Periodic minorants for the fluxonium potential 0.25φ² + cos φ + 0.1 cos 2φ

A Josephson junction shunted by an inductor, at half a flux quantum, has H = 4n² + V in units of its charging energy, with V = 0.25φ² + cos φ + 0.1 cos 2φ. Here n = −i d/dφ, and φ runs over the whole line. Bound the two lowest levels, E₀ and E₁.

Bounds, including those on π² and E₁ − E₀, are rounded outwards (lower ones down, upper ones up). Gaps come from the printed numbers.

Replacing the cosines by −1.1 leaves an oscillator of frequency 2, so E₀ ≥ −0.10 and E₁ ≥ 1.90. To do better, take a whole number M, put z = cos(φ/M), and keep the first J of the positive terms in φ² = M²[2(1 − z) + (1/3)(1 − z)² + (4/45)(1 − z)³ + …], for |φ| ≤ πM. Neumann cuts at ±πM only lower the levels, so in each parity the lesser of the inner level and the least V outside is a lower bound. With M = 2, V > 8.7 outside, as π² > 9.8, and J = 1 gives V ≥ 0.8z⁴ + 1.2z² − 2z + 1.1 inside. The inner problem's lowest even and odd states ψ have the sign of a factor G, so μₜ = ∫zᵗGψ dφ are moments of a positive measure (Handy and Bessis). Write (H − E)Gh(z) = GR, with primes for d/dz. Then ∫GRψ dφ = 0 is their recursion.
For E₀, with G = 1 and μ₀ = 1:
  R = (z² − 1)h″ + zh′ + (0.8z⁴ + 1.2z² − 2z + 1.1 − E)h
  0.8μₜ₊₄ + 1.2μₜ₊₂ − 2μₜ₊₁ + [0.1(10t² + 11) − E]μₜ − t(t − 1)μₜ₋₂ = 0
  μ₄ = −1.375 + 1.25E + 2.5μ₁ − 1.5μ₂
  μ₅ = −2.625μ₁ + 1.25Eμ₁ + 2.5μ₂ − 1.5μ₃
  μ₆ = (73 − 30E − 60μ₁ − 66μ₂ + 20Eμ₂ + 40μ₃)/16
At E = 1.12,
  h = −z⁴ − 3z³ − 0.3z² + 14.4z + 15.3
  h′ = −4z³ − 9z² − 0.6z + 14.4
  h″ = −12z² − 18z − 0.6
  R = −0.8z⁸ − 2.4z⁷ − 1.44z⁶ + 9.92z⁵ + 1.9z⁴ − 9.06z³ + 0.366z² + 1.512z + 0.294
R is positive for −1 < z < 1, with minimum 0.075 at z ≈ −0.226. As h > 0 too, the local energy E + R/h exceeds E, and E₀ > 1.12 (Barta).
For E₁, with G = sin(φ/4) and μ₀ = 1:
  R = (z² − 1)h″ + (2z + 1)h′ + (0.8z⁴ + 1.2z² − 2z + 1.35 − E)h
  0.8μₜ₊₄ + 1.2μₜ₊₂ − 2μₜ₊₁ + [0.05(20t² + 20t + 27) − E]μₜ + tμₜ₋₁ − t(t − 1)μₜ₋₂ = 0
  μ₄ = (−27 + 20E + 40μ₁ − 24μ₂)/16
  μ₅ = (−20 − 67μ₁ + 20Eμ₁ + 40μ₂ − 24μ₃)/16
  μ₆ = (161 − 60E − 200μ₁ − 222μ₂ + 40Eμ₂ + 80μ₃)/32
At E = 2.12,
  h = −z⁴ − 3z³ + 2z² + 24z + 24.7
  h′ = −4z³ − 9z² + 4z + 24
  h″ = −12z² − 18z + 4
  R = −0.8z⁸ − 2.4z⁷ + 0.4z⁶ + 17.6z⁵ + 8.93z⁴ − 12.89z³ − 4.9z² + 2.12z + 0.981
R is positive for −1 < z < 1, with minimum 0.16 at z ≈ 0.586. Also h > 0, so E₁ > 2.12.

The table has the best bounds found for other M and J too, each with an exactly checked h. Diagonalization guides the choice of M, E and the highest moment, and the times leave out the lower orders run first. The gap is from E₀'s lower bound to its best upper bound, which is given below, relative to E₁ − E₀ ≈ 1.31.

M | J | highest moment in either parity | E₀ ≥ | E₁ ≥ | gap | seconds
2 | 1 | 12 | 1.13 | 2.15 | 0.11 | 0.2
2 | 2 | 12 | 1.233 | 2.43 | 0.030 | 0.2
3 | 1 | 16 | 1.218 | 2.41 | 0.042 | 0.3
3 | 3 | 20 | 1.2709 | 2.5748 | 0.0014 | 0.5
4 | 4 | 32 | 1.272661 | 2.58187 | 4.9×10⁻⁵ | 2
5 | 8 | 40 | 1.272725299 | 2.58217345 | 1.4×10⁻⁸ | 3

For M = 3 and J = 3 the potential is 3.2z⁶ − 4.8z⁴ + 3.8z³ + 3.15z² − 9.6z + 5.35. Moments up to z⁸, z¹², z¹⁶ and z²⁰ give E₀ ≥ 0.83, 1.2647, 1.2706 and 1.2709.

From above, a Gaussian of variance v, and φ times it, have the energies
  1/v + 0.25v + exp(−0.5v) + 0.1 exp(−2v)
  3/v + 0.75v + (1 − v) exp(−0.5v) + 0.1(1 − 4v) exp(−2v)

oscillator states of each parity | v | E₀ ≤ | E₁ ≤
1 | 3 | 1.307 | 2.81
4 | 1.4 | 1.2727295 | 2.582196
12 | 1.4 | 1.272725317 | 2.58217356
45 | 0.8 | 1.272725317 | 2.58217356

So the best bounds put the transition energy E₁ − E₀ in [1.309448133, 1.309448261].